Conserved strings in an Ising–XXZ model on a star with four arms

Each site has a spin ½ with Pauli matrices X, Y, Z, and a string is a product of these. Find the lowest eigenvalue E₀, and the next, of
  (a) H = Z₁Z₂ + Z₁Z₃ + Z₁Z₄ + Z₁Z₅ + 2X₁X₃ + 2Y₁Y₃
  (b) H = −Z₁Z₂ − Z₁Z₃ − Z₁Z₄ − Z₁Z₅ + 2X₁X₄ + 2Y₁Y₄
  (c) H = −4Z₁Z₂ − 4Z₁Z₃ − 4Z₁Z₄ − 4Z₁Z₅ + X₁X₅ + Y₁Y₅
  (d) H = −2Z₁Z₂ − 2Z₁Z₃ − 2Z₁Z₄ − 2Z₁Z₅ + X₁X₄ + Y₁Y₄

Lower bounds are rounded down. Percentages come from the rounded numbers as printed.

(a) A sum Σ aP of mutually anticommuting strings squares to Σ a², so it is at least −√(Σ a²). Splitting the terms into such groups,
  2X₁X₃ + Z₁Z₄ ≥ −√(4 + 1) = −√5
  2Y₁Y₃ + Z₁Z₅ ≥ −√(4 + 1) = −√5
  Z₁Z₂ + Z₁Z₃ ≥ −2 (term by term)
and E₀ ≥ −2 − 2√5 ≥ −6.4722.

The independent strings q₁ = Z₁Z₃, q₂ = Z₂Z₄ and q₃ = Z₂Z₅ commute with each other and with every term, so each can be set to ±1. Since Z₁Z₄ = q₂·Z₁Z₂, Z₁Z₅ = q₃·Z₁Z₂, Y₁Y₃ = −q₁·X₁X₃, Z₁Z₃ = q₁,
  H = q₁ + (1 + q₂ + q₃)Z₁Z₂ + (2 − 2q₁)X₁X₃.
Here Z₁Z₂ and X₁X₃ anticommute. In a sector their sum is traceless, and gives a square root with either sign.

Each row is a sector. Its lowest level is the constant, if any, minus the length of each vector of coefficients.
q₁ q₂ q₃ | constant | coefficients of Z₁Z₂, X₁X₃ | lowest level
+ + + | 1 | (3, 0) | −2
+ + − | 1 | (1, 0) | 0
+ − + | 1 | (1, 0) | 0
+ − − | 1 | (−1, 0) | 0
− + + | −1 | (3, 4) | −6
− + − | −1 | (1, 4) | −1 − √17 ≈ −5.123
− − + | −1 | (1, 4) | −1 − √17 ≈ −5.123
− − − | −1 | (−1, 4) | −1 − √17 ≈ −5.123

Each choice of the q's and of the roots' signs holds two states. So E₀ = −6, with two states. The next level is −1 − √17, and the gap is 5 − √17 ≈ 0.8769. The first bound was 7.9% too low.

(b) Grouping the terms,
  −Z₁Z₃ + 2X₁X₄ ≥ −√(1 + 4) = −√5
  2Y₁Y₄ − Z₁Z₅ ≥ −√(4 + 1) = −√5
  −Z₁Z₂ − Z₁Z₄ ≥ −2 (term by term)
and E₀ ≥ −2 − 2√5 ≥ −6.4722.

The independent strings q₁ = Z₂Z₃, q₂ = Z₁Z₄ and q₃ = Z₂Z₅ commute with each other and with every term, so each can be set to ±1. Since Z₁Z₃ = q₁·Z₁Z₂, Z₁Z₅ = q₃·Z₁Z₂, Y₁Y₄ = −q₂·X₁X₄, Z₁Z₄ = q₂,
  H = −q₂ + (−1 − q₁ − q₃)Z₁Z₂ + (2 − 2q₂)X₁X₄.
Here Z₁Z₂ and X₁X₄ anticommute. In a sector their sum is traceless, and gives a square root with either sign.

q₁ q₂ q₃ | constant | coefficients of Z₁Z₂, X₁X₄ | lowest level
+ + + | −1 | (−3, 0) | −4
+ + − | −1 | (−1, 0) | −2
+ − + | 1 | (−3, 4) | −4
+ − − | 1 | (−1, 4) | 1 − √17 ≈ −3.123
− + + | −1 | (−1, 0) | −2
− + − | −1 | (1, 0) | −2
− − + | 1 | (−1, 4) | 1 − √17 ≈ −3.123
− − − | 1 | (1, 4) | 1 − √17 ≈ −3.123

Each choice of the q's and of the roots' signs holds two states. So E₀ = −4, with four states. The next level is 1 − √17, and the gap is 5 − √17 ≈ 0.8769. The first bound was 62% too low.

(c) Grouping the terms,
  −4Z₁Z₃ + X₁X₅ ≥ −√(16 + 1) = −√17
  −4Z₁Z₄ + Y₁Y₅ ≥ −√(16 + 1) = −√17
  −4Z₁Z₂ − 4Z₁Z₅ ≥ −8 (term by term)
and E₀ ≥ −8 − 2√17 ≥ −16.2463.

The independent strings q₁ = Z₂Z₃, q₂ = Z₂Z₄ and q₃ = Z₁Z₅ commute with each other and with every term, so each can be set to ±1. Since Z₁Z₃ = q₁·Z₁Z₂, Z₁Z₄ = q₂·Z₁Z₂, Y₁Y₅ = −q₃·X₁X₅, Z₁Z₅ = q₃,
  H = −4q₃ + (−4 − 4q₁ − 4q₂)Z₁Z₂ + (1 − q₃)X₁X₅.
Here Z₁Z₂ and X₁X₅ anticommute. In a sector their sum is traceless, and gives a square root with either sign.

q₁ q₂ q₃ | constant | coefficients of Z₁Z₂, X₁X₅ | lowest level
+ + + | −4 | (−12, 0) | −16
+ + − | 4 | (−12, 2) | 4 − 2√37 ≈ −8.166
+ − + | −4 | (−4, 0) | −8
+ − − | 4 | (−4, 2) | 4 − 2√5 ≈ −0.472
− + + | −4 | (−4, 0) | −8
− + − | 4 | (−4, 2) | 4 − 2√5 ≈ −0.472
− − + | −4 | (4, 0) | −8
− − − | 4 | (4, 2) | 4 − 2√5 ≈ −0.472

Each choice of the q's and of the roots' signs holds two states. So E₀ = −16, with two states. The next level is 4 − 2√37, and the gap is 20 − 2√37 ≈ 7.8345. The first bound was 1.5% too low.

(d) Grouping the terms,
  −2Z₁Z₃ + X₁X₄ ≥ −√(4 + 1) = −√5
  Y₁Y₄ − 2Z₁Z₅ ≥ −√(1 + 4) = −√5
  −2Z₁Z₂ − 2Z₁Z₄ ≥ −4 (term by term)
and E₀ ≥ −4 − 2√5 ≥ −8.4722.

The independent strings q₁ = Z₂Z₃, q₂ = Z₁Z₄ and q₃ = Z₂Z₅ commute with each other and with every term, so each can be set to ±1. Since Z₁Z₃ = q₁·Z₁Z₂, Z₁Z₅ = q₃·Z₁Z₂, Y₁Y₄ = −q₂·X₁X₄, Z₁Z₄ = q₂,
  H = −2q₂ + (−2 − 2q₁ − 2q₃)Z₁Z₂ + (1 − q₂)X₁X₄.
Here Z₁Z₂ and X₁X₄ anticommute. In a sector their sum is traceless, and gives a square root with either sign.

q₁ q₂ q₃ | constant | coefficients of Z₁Z₂, X₁X₄ | lowest level
+ + + | −2 | (−6, 0) | −8
+ + − | −2 | (−2, 0) | −4
+ − + | 2 | (−6, 2) | 2 − 2√10 ≈ −4.325
+ − − | 2 | (−2, 2) | 2 − 2√2 ≈ −0.828
− + + | −2 | (−2, 0) | −4
− + − | −2 | (2, 0) | −4
− − + | 2 | (−2, 2) | 2 − 2√2 ≈ −0.828
− − − | 2 | (2, 2) | 2 − 2√2 ≈ −0.828

Each choice of the q's and of the roots' signs holds two states. So E₀ = −8, with two states. The next level is 2 − 2√10, and the gap is 10 − 2√10 ≈ 3.6754. The first bound was 5.9% too low.